Cluster expansion of a lattice gas on the spinel cation lattice: how to share the energy among clusters

The infinite spinel cation lattice has sites (1,1,−3), (3,−1,−1) of type A and (0,0,0), (2,2,0), (2,0,2), (0,2,2) of type B, repeated with periods (4,4,0), (4,0,4) and (0,4,4), with metric R² = x² + y² + z². Each site has an occupation n = 0 or 1, and H = Σ V nᵢnⱼ + Σ W nᵢnⱼnₖ + Σ Y nᵢnⱼnₖnₗ − Σ μ nᵢ, counting each pair once, with couplings labelled by symmetry class. W acts on every image of the equilateral triangle (0,0,0), (2,2,0), (2,0,2) (4/3 per site). Y acts on every image of the regular tetrahedron (0,0,0), (2,2,0), (2,0,2), (0,2,2) (1/3 per site).

class | R² | example | pairs per site
1 | 8 | (0,0,0) to (2,2,0), B–B | 2
2 | 11 | (−3,1,1) to (0,0,0), A–B | 4
4 | 24 | (0,0,0) to (4,−2,2), B–B | 4

Bound the ground-state energy per site, E₀, for (V₁, V₂, V₄, W, Y, μ) = (6, −4, −2, 3, 2, 3), (3, 2, 2, −1, 1, 9) and (5, −1, 1, −1, −1, 18).

With spatial averages θ = ⟨n⟩, P = ⟨nᵢnⱼ⟩, T = ⟨nᵢnⱼnₖ⟩ and U = ⟨nᵢnⱼnₖnₗ⟩, the energy per site is E = 2V₁P₁ + 4V₂P₂ + 4V₄P₄ + (4/3)WT + (1/3)YU − (1/3)μθ_A − (2/3)μθ_B. If a cluster's energy ε averages to E over its symmetry images, then E₀ ≥ min ε. Equal shares divide each coefficient by the number of such terms in the cluster. Optimized shares, from a linear program, move weight between terms that are congruent under the lattice's symmetries. Consistent marginals also allow differences of congruent products that are not in H, which average to zero too. Every bound is checked exactly on all states. The clusters need not be nested, and a site's letter also stands for its value.

sites | cluster | terms in θ_A, θ_B, P₁, P₂, P₄, T, U | states up to symmetry
9 | a (−3,−3,−3), b (0,−2,−2), c (−2,0,−2), d (−2,−2,0), e (0,0,0), f (2,2,0), g (2,0,2), k (0,2,2), l (3,3,3) | 2, 7, 12, 6, 6, 8, 2 | 92
10 | a (1,1,−3), b (0,−2,−2), c (−2,0,−2), d (−2,−2,0), e (0,0,0), f (2,2,0), g (1,−3,1), k (−3,1,1), l (2,0,2), m (0,2,2) | 3, 7, 12, 12, 6, 8, 2 | 240
13 | a (1,1,−3), b (0,−2,−2), c (−2,0,−2), d (3,−1,−1), e (−1,3,−1), f (−2,−2,0), g (0,0,0), k (2,2,0), l (1,−3,1), m (−3,1,1), o (2,0,2), p (0,2,2), r (−1,−1,3) | 6, 7, 12, 24, 6, 8, 2 | 860

For (6, −4, −2, 3, 2, 3), take vacancies only at (2,4,−2), (0,0,0), (4,−2,2), (−2,2,4), with periods (8,0,0), (0,8,0), (0,0,8) (24-site cell, space group P4₁32). Its moments (θ_A, θ_B, P₁, P₂, P₄, T, U) are (1, 3/4, 1/2, 3/4, 5/8, 1/4, 0), so E₀ ≤ −25/2. The table gives a lowest state of each cluster under equal shares, and its lower bounds. Gaps, in brackets, are relative to the ordering energy (a uniformly random configuration’s energy minus this one’s), −95/24 + 25/2 = 205/24. Consistent marginals gain nothing over optimized shares on these clusters.

sites | lowest state | equal | optimized
9 | 111101111 | −138/7 (84%) | −25/2
10 | 1111011111 | −110/7 (38%) | −25/2
13 | 1111110111111 | −110/7 (38%) | −25/2

So E₀ = −25/2. On 9 sites equal shares pick 111101111, which, averaged over the cluster's symmetries, gives ⟨be⟩ = 0 but ⟨bc⟩ = 1, although these are congruent.

For (3, 2, 2, −1, 1, 9), take particles on type A and vacancies on type B. Its moments are (1, 0, 0, 0, 0, 0, 0), so E₀ ≤ −3. Gaps, in brackets, are relative to the ordering energy, 41/48 + 3 = 185/48. Consistent marginals gain nothing over optimized shares on these clusters. An entry “same” repeats the bound to its left.

sites | lowest state | equal | optimized
9 | 100010001 | −27/7 (22%) | −3
10 | 1000001101 | −67/21 (4.9%) | −3
13 | 1001100011001 | −3 | same

So E₀ = −3. On 9 sites equal shares pick 100010001, which gives ⟨e⟩ = 1 but ⟨b⟩ = 0.

For (5, −1, 1, −1, −1, 18), take vacancies only where y ≡ 2 mod 4 (6-site cell, space group Imma). Its moments are (1, 1/2, 1/6, 1/2, 1/6, 0, 0), so E₀ ≤ −35/3. Gaps, in brackets, are relative to the ordering energy, −107/16 + 35/3 = 239/48. Consistent marginals gain nothing over optimized shares on these clusters.

sites | lowest state | equal | optimized
9 | 101101101 | −263/21 (17%) | −35/3
10 | 1011011110 | −83/7 (3.8%) | −35/3
13 | 1011110111101 | −83/7 (3.8%) | −35/3

So E₀ = −35/3.

The linear programs for the two largest clusters took 0.1 s on 10 sites and 0.4 s on 13 sites.